Band bottom of a hexagonal array of quantum dots with space group P6₂22

A particle in the infinite continuum has H = −∇²/(4π²) + V. The cell is spanned by two unit vectors 120° apart and a perpendicular one of length 1.6. With centres in fractional coordinates, V = −2 in balls of radius 0.15 centred at (0.2, 0.4, 0), (0.2, 0.8, 1/3), (0.4, 0.2, 2/3), (0.6, 0.8, 2/3), (0.8, 0.2, 1/3) and (0.8, 0.6, 0); and V = 0 elsewhere. Bound its least energy E₀.

Bounds are rounded outwards (lower ones down, upper ones up), and each term in a sum's upper bound is rounded up. Percentage widths come from the printed numbers.

The balls fill f = 6×(4π/3)×0.15³/(1.6×√3/2) ≈ 0.0612157 of the cell. So ⟨V⟩ ≈ −0.122431, its variance is σ² ≈ 0.22987, and −2 ≤ E₀ ≤ −0.1224. Wave vectors are listed in the reciprocal basis, so exp(2πi G·r) is periodic for integers G = (h, j, l), and |G|² = (4/3)[h² + hj + j² + (75/256)l²]. The ground state is periodic, and every wave but the constant has kinetic energy t = |G|² ≥ 0.390625. Temple's bound fails, since 0.390625 − 2 doesn't exceed ⟨V⟩. Capping all those t at 0.390625 lowers H to 0.390625 + V minus 0.390625 times the projector on the constant. So E is a lower bound if 0.390625 + V − E is positive, with harmonic mean at least 0.390625. At E = −1.6386 that mean is 1/(0.0612157/0.029225 + 0.9387843/2.029225) ≈ 0.39104.

The Fourier coefficients are V(G) = V f F S, where F = 3(sin x − x cos x)/x³ at x = 2π|G| × radius, and S is the mean of exp(−2πi G·r) over the centres. Let w sum |V(G)|² over a set of equivalent G, so that by Parseval the w total σ². Among the first shells, it vanishes for (0, 0, 1) and (0, 0, 2). Off the constant, H ≥ t − 2, so by the Schur complement any E below −1.609375 with Σ w/(t − 2 − E) ≤ ⟨V⟩ − E is a lower bound. Try E = −1.6094, with F and w calculated from unrounded values:

G | count | t | x | F | S | w | w/(t − 0.3906) ≤
(1, 0, 0) | 6 | 4/3 | 1.09 | 0.886 | −0.064 | 0.000286 | 0.00031
(1, 0, 1) | 12 | 331/192 | 1.24 | 0.855 | 0.186 − 0.323i | 0.01826 | 0.01370
(1, 0, 2) | 12 | 139/48 | 1.60 | 0.765 | 0.186 + 0.323i | 0.014632 | 0.00585
(0, 0, 3) | 2 | 225/64 | 1.77 | 0.721 | 1 | 0.01557 | 0.00499
(1, 1, 0) | 6 | 4 | 1.88 | 0.687 | −0.206 | 0.00180 | 0.00050
(1, 1, 1) | 12 | 281/64 | 1.97 | 0.661 | −0.302 − 0.522i | 0.02854 | 0.00714

The remaining 0.1508, or 66% of σ², has t ≥ 931/192 and adds at most 0.03383. The total, 0.06632, is under ⟨V⟩ − E ≥ 1.48696, so E₀ ≥ −1.6094, which beats −1.6386.

In real space, cut out a ball of radius 0.264 around each dot, with a free (Neumann) wall, which can only lower the energy. These don't overlap, and H ≥ 0 between them. At E = −0.4392 the radial solution sin(qr)/r has q ≈ 7.8497, no node, and u′/u ≈ −3.409 at r = 0.15. The outer solution, with decay rate 4.164 and no slope at the wall, has the lower value −3.410 there. Joined, they make a positive u with Hu ≥ Eu, so E₀ ≥ −0.4392, which is better than −1.6094.

Now keep all waves below t = Λ, and write [g] for a function's matrix in them. Schur's bound subtracts ([V²] − [V]²)/(Λ − 2 − E) from [V]. Capping the kinetic energy at Λ replaces [V] by [1/(Λ + V − E)]⁻¹ − Λ + E, since a positive g is at least [1/g]⁻¹. Either way, E is a lower bound if t plus that matrix has no eigenvalue below E.

waves | Λ | Ritz (upper) | Schur | capped | width/(⟨V⟩ − E₀) | time
1 | 0.391 | −0.12 | −1.76 | −1.64 | 2668% | 5 ms
23 | 2.90 | −0.13 | −0.36 | −0.32 | 334% | 7 ms
43 | 4.39 | −0.145 | −0.250 | −0.232 | 153% | 11 ms
135 | 8.85 | −0.169 | −0.197 | −0.193 | 42% | 61 ms
391 | 52/3 | −0.1789 | −0.1850 | −0.1846 | 10% | 0.8 s
989 | 31.1 | −0.1794 | −0.1823 | −0.1822 | 4.9% | 12 s

So −0.1822 ≤ E₀ ≤ −0.1794. The table's percentages take ⟨V⟩ − E₀ as 0.056969. From 135 waves on, the width falls about as Λ^−1.7. The Ritz state has kinetic energy 0.079, and 13% of its weight in the balls, which fill 6.1%.

Second-order perturbation theory has Σw/t ≈ 0.00021 + 0.01059 + 0.00505 + 0.00443 + 0.00045 + 0.00650, plus at most 0.03110. Its energy, in [−0.1808, −0.1496], isn't placed on either side of E₀ by these bounds.

At other strengths:

V scaled by | ⟨V⟩ | capped, one wave | E₀ from 391 waves
−1 | 0.1224 | 0.0201 | [0.0899, 0.0920]
0.25 | −0.0306 | −0.1770 | [−0.03354, −0.03331]
1 | −0.1224 | −1.6386 | [−0.1846, −0.1789]
4 | −0.4897 | −7.6345 | [−2.90, −2.59]